Building the Kantorovich potential of three electrons on 8 sites of a honeycomb lattice

A finite lattice model has three electrons, at most one per site. Along two unit vectors at 60°, the sites are A (3,0), B (2,1), C (2,2), D (3,2), E (1,3), F (1,4), G (2,4), H (0,5):

   A
  B
   C D
  E
   F G
  H

The Coulomb pair energy 120/r is rounded to w = 120, 69, 60, 45, 40, 35, 33, 28 at squared distances r² = 1, 3, 4, 7, 9, 12, 13, 19. The mean occupations are ρ = A 0.3, B 0.4, C 0.3, D 0.5, E 0.2, F 0.4, G 0.4, H 0.5. A plan is a mixture of configurations (lists of occupied sites) with these means, and V is the least mean repulsion of any plan. No quantum state with these occupations has less.

The pair energies are
    B   C   D   E   F   G   H
A 120  69  60  45  35  33  28
B     120  69  69  45  40  35
C         120 120  69  60  45
D              69  60  69  40
E                 120  69  69
F                     120 120
G                          69

Given any potential u on the sites, call a configuration's repulsion minus its sum of u its net energy. If c is the lowest of the 56 net energies, averaging gives V ≥ c + Σ u_i ρ_i. Start from the Fermi–Amaldi potential, 2/3 of Σ_{j≠i} w_ij ρ_j, rounded: u = A 99, B 115, C 151, D 111, E 148, F 141, G 116, H 97. The lowest is ACF, with c = 173 − 99 − 151 − 141 = −218, so V ≥ −218 + 357.4 = 139.4.

If every lowest configuration has at most k electrons in a set S, but ρ(S) > k, raising u on S by δ gains δ(ρ(S) − k), until a fuller configuration ties. Each step scans many sets for an S with a large gain. It lists the configurations that are lowest, then one that ties with them soonest and its present net energy.
1. S = DFGH has ρ = 1.8 but gets 1 from ACF. ADF has 2 there, at 155 − 99 − 111 − 141 = −196, so δ = 22. Now u = (99, 115, 151, 133, 148, 163, 138, 119), c = −240, V ≥ 157.
2. S = BCDGH has ρ = 2.1 but gets 1 from ACF, ADF. BDF has 2 there, at 174 − 115 − 133 − 163 = −237, so δ = 3. Now u = (99, 118, 154, 136, 148, 163, 141, 122), c = −243, V ≥ 160.3.
3. S = ABCDEH has ρ = 2.2 but gets 2 from ACF, ADF, BDF, CGH. ACH has 3 there, at 142 − 99 − 154 − 122 = −233, so δ = 10. Now u = (109, 128, 164, 146, 158, 163, 141, 132), c = −263, V ≥ 162.3.
4. S = EFH has ρ = 1.1 but gets 1 from ACF, ACH, ADF, BDF, CGH. DEH has 2 there, at 178 − 146 − 158 − 132 = −258, so δ = 5. Now u = (109, 128, 164, 146, 163, 168, 141, 137), c = −268, V ≥ 162.8.
5. S = ABEG has ρ = 1.3 but gets 1 from ACF, ACH, ADF, BDF, CGH, DEH. AEG has 3 there, at 147 − 109 − 163 − 141 = −266, so δ = 2/2 = 1. Now u = (110, 129, 164, 146, 164, 168, 142, 137), c = −269, V ≥ 163.1.
6. S = ABDGH has ρ = 2.1 but gets at most 2 from ACF, ACH, ADF, AEG, AEH, BDF, CGH, DEH. BDH has 3 there, at 144 − 129 − 146 − 137 = −268, so δ = 1. Now u = (111, 130, 164, 147, 164, 168, 143, 138), c = −271, V ≥ 163.2.

The lowest configurations can now be mixed into ρ, and such a plan attains the bound:
probability | configuration | repulsion | sum of u
0.3 | BDF | 69 + 45 + 60 = 174 | 445
0.3 | CGH | 60 + 45 + 69 = 174 | 445
0.1 | ADF | 60 + 35 + 60 = 155 | 426
0.1 | AEG | 45 + 33 + 69 = 147 | 418
0.1 | AEH | 45 + 28 + 69 = 142 | 413
0.1 | BDH | 69 + 35 + 40 = 144 | 415
Hence V = 0.3·174 + 0.3·174 + 0.1·155 + 0.1·147 + 0.1·142 + 0.1·144 = 163.2, which is 104.94 below the mean field, Σ_{i<j} w_ij ρ_i ρ_j = 268.14. Relative to that 104.94, the gap was 23% initially, 5.9% after step 1, 0.86% after step 3 and 0.095% after step 5.

An error in the potential leaves the bound valid, at this price:
change | a lowest configuration | change in c | change in Σ u_i ρ_i | loss
u_D + 5 | ADF | −5 | 2.5 | 2.5
u_D − 5 | ACH | 0 | −2.5 | 2.5
u_B + 5 | BDF | −5 | 2 | 3
u_B − 5 | ACH | 0 | −2 | 2
u_G + 5 | AEG | −5 | 2 | 3
u_G − 5 | ACH | 0 | −2 | 2
u_C + 5 | ACH | −5 | 1.5 | 3.5
u_C − 5 | ADF | 0 | −1.5 | 1.5